One electron on the bare nuclei of C₂H₆FOP (SMILES OCC(F)P)

The 11 nuclei of C₂H₆FOP are fixed by this idealized Z-matrix, in bohr and degrees:
O1
C2 O1 2.7
C3 C2 2.9 O1 113
F4 C3 2.55 C2 109 O1 −50
P5 C3 3.45 C2 116 O1 55
H6 O1 1.85 C2 107 C3 35
H7 C2 2.05 O1 107 H6 −85
H8 C2 2.05 O1 108 H6 160
H9 C3 2.05 C2 112 O1 −170
H10 P5 2.65 C3 97 C2 175
H11 P5 2.65 C3 97 C2 80
One nonrelativistic electron in ℝ³ has H = −½Δ − Σ Zᵢ/rᵢ in atomic units. We enclose the deepest levels of this ion, C₂H₆FOP⁴⁹⁺.

Bounds are rounded outwards (lower ones down, upper ones up). Percentages come from the printed numbers.

Near a nucleus Z, the other 10 attract by Φ + U₁ + U₂ + …, where the multipole Uₗ has the angular mean square (Mₗrˡ)²/(2l+1), so M₁ is the field. Its 1s level should be near e = −Z²/2 − Φ. Distances are shown rounded, but all sums use them unrounded.
O1: Φ = 6/2.7 + 6/4.67 + 9/5.21 + 15/6.07 + 1/1.85 + 1/3.84 + 1/3.86 + 1/6.43 + 1/8.32 + 1/7.29 ≈ 9.177, so e ≈ −41.177. The fields, 0.82 from C2, 0.41 from P5, 0.33 from F4, 0.29 from H6 and 6 more, combine to M₁ = 1.77; M₂ = 0.331 and M₃ = 0.158.
F4: Φ = 8/5.21 + 6/4.44 + 6/2.55 + 15/4.45 + 1/4.26 + 1/5.05 + 1/6.23 + 1/3.74 + 1/4.99 + 1/6.49 ≈ 9.827, so e ≈ −50.327. The fields, 0.92 from C3, 0.76 from P5, 0.30 from C2, 0.29 from O1 and 6 more, combine to M₁ = 2.03; M₂ = 0.430 and M₃ = 0.129.
P5: Φ = 8/6.07 + 6/5.39 + 6/3.45 + 9/4.45 + 1/5.89 + 1/7.15 + 1/5.98 + 1/4.70 + 2×1/2.65 ≈ 7.639, so e ≈ −120.139. The fields, 0.50 from C3, 0.46 from F4, 0.22 from O1, 0.21 from C2 and 6 more, combine to M₁ = 1.27; M₂ = 0.215 and M₃ = 0.067.

Cutting space into disjoint balls and their exterior, with Neumann conditions, lowers every level. For a nucleus alone in a ball of radius d, the slopes of hydrogen's regular s and p solutions at Zd give floors, in units of Z²: P (d = 1) has its first two levels above −0.501×225 and −0.126×225; F (d = 1.1) has its first two levels above −0.501×81 and −0.142×81; O (d = 1) has its first two levels above −0.501×64 and −0.159×64; C (d = 0.7) has no level under −0.522×36; H (d = 0.5) has no level under −3.056. In P5's ball the others attract by at most Σ Z/(distance − 1) ≈ 8/5.07 + 6/4.39 + 6/2.45 + 9/3.45 + 1/4.89 + 1/6.15 + 1/4.98 + 1/3.70 + 2×1/1.65, which rounds up to 10.1. The exterior's potential is harmonic, so it is lowest on some ball's surface. For each ball, here are that attraction, the floors under its first two levels, and the floor under the potential on its surface.
ball | others | first | second | surface
O1 | 12.7 | −44.8 | −22.9 | −20.7
C2 | 14.8 | −33.6 | – | −23.4
C3 | 17.2 | −36.0 | – | −25.8
F4 | 14.0 | −54.6 | −25.6 | −22.2
P5 | 10.1 | −122.9 | −38.5 | −25.1
H6 (the worst H) | 15.4 | −18.5 | – | −17.4
So at most 3 levels lie under ρ = −38.5, set by P5's second level, and the ground energy is at least −122.9, against −1250 for the united atom. The balls tried give no ρ a full hartree above the 1s levels of C, so those aren't enclosed.

With that count, Temple's lower bound lies about σ²/(−38.5 − e) under the energy of a trial function with variance σ². A plain 1s has σ² ≈ M₁²/Z² + 9M₂²/2Z⁴ + 45M₃²/Z⁶. The factor 1 + Σ Uₗ(1/(lZ²) + r/((l+1)Z)), over l ≤ L, cancels those multipoles and gains about 9M₁²/4Z⁴ + 15M₂²/2Z⁶ + 525M₃²/8Z⁸.
O1: σ² ≈ 1.77²/64 + 0.331²/910 + 0.158²/5825 ≈ 0.049, and with every remainder bounded it is at most 0.049, costing 0.049/2.68 = 0.018. Polarizing gains 0.0017 + 3.1×10⁻⁶ + 9.8×10⁻⁸, and leaves σ² ≤ 0.00020, 2.8×10⁻⁵, 2.3×10⁻⁵ for L = 1, 2, 3.
F4: σ² ≈ 2.03²/81 + 0.430²/1458 + 0.129²/11810 ≈ 0.051, and with every remainder bounded it is at most 0.052, costing 0.052/11.8 = 0.0044. Polarizing gains 0.0014 + 2.6×10⁻⁶ + 2.5×10⁻⁸, and leaves σ² ≤ 0.00020, 1.7×10⁻⁵, 1.5×10⁻⁵ for L = 1, 2, 3.
P5: σ² ≈ 1.27²/225 + 0.215²/11250 + 0.067²/253125 ≈ 0.0072, and with every remainder bounded it is at most 0.0073, costing 0.0073/81.6 = 8.9×10⁻⁵. Polarizing gains 7.2×10⁻⁵ + 3.0×10⁻⁸ + 1.1×10⁻¹⁰, and leaves σ² ≤ 4.7×10⁻⁶, 5.7×10⁻⁸, 3.8×10⁻⁸ for L = 1, 2, 3.

Lehmann's method treats the 3 functions together: if (H−λ)(H−ρ) is negative on the span of m of them, m levels lie between λ and ρ. Terms between sites are bounded by Cauchy–Schwarz. This and Ritz's upper bounds take 0.3 s of interval arithmetic. The table has each level's enclosure without polarization, its widths before rounding as L grows, and the best enclosure.
level | near | L=0 | widths at L=1, 2, 3 | best | width/Φ
1 | P5 | [−120.138649, −120.138560] | 6×10⁻⁸, 6×10⁻¹⁰, 4×10⁻¹⁰ | [−120.138632208, −120.138632207] | 1×10⁻⁸%
2 | F4 | [−50.3317, −50.3273] | 2×10⁻⁵, 1×10⁻⁶, 1×10⁻⁶ | [−50.328785, −50.328782] | 3×10⁻⁵%
3 | O1 | [−41.196, −41.176] | 7×10⁻⁵, 9×10⁻⁶, 7×10⁻⁶ | [−41.178704, −41.178696] | 9×10⁻⁵%

To more digits O1's e is in [−41.1769791, −41.1769790], so level 3 lies between 0.00171 and 0.00173 below it. The balls' −122.9 was 2.3% too low.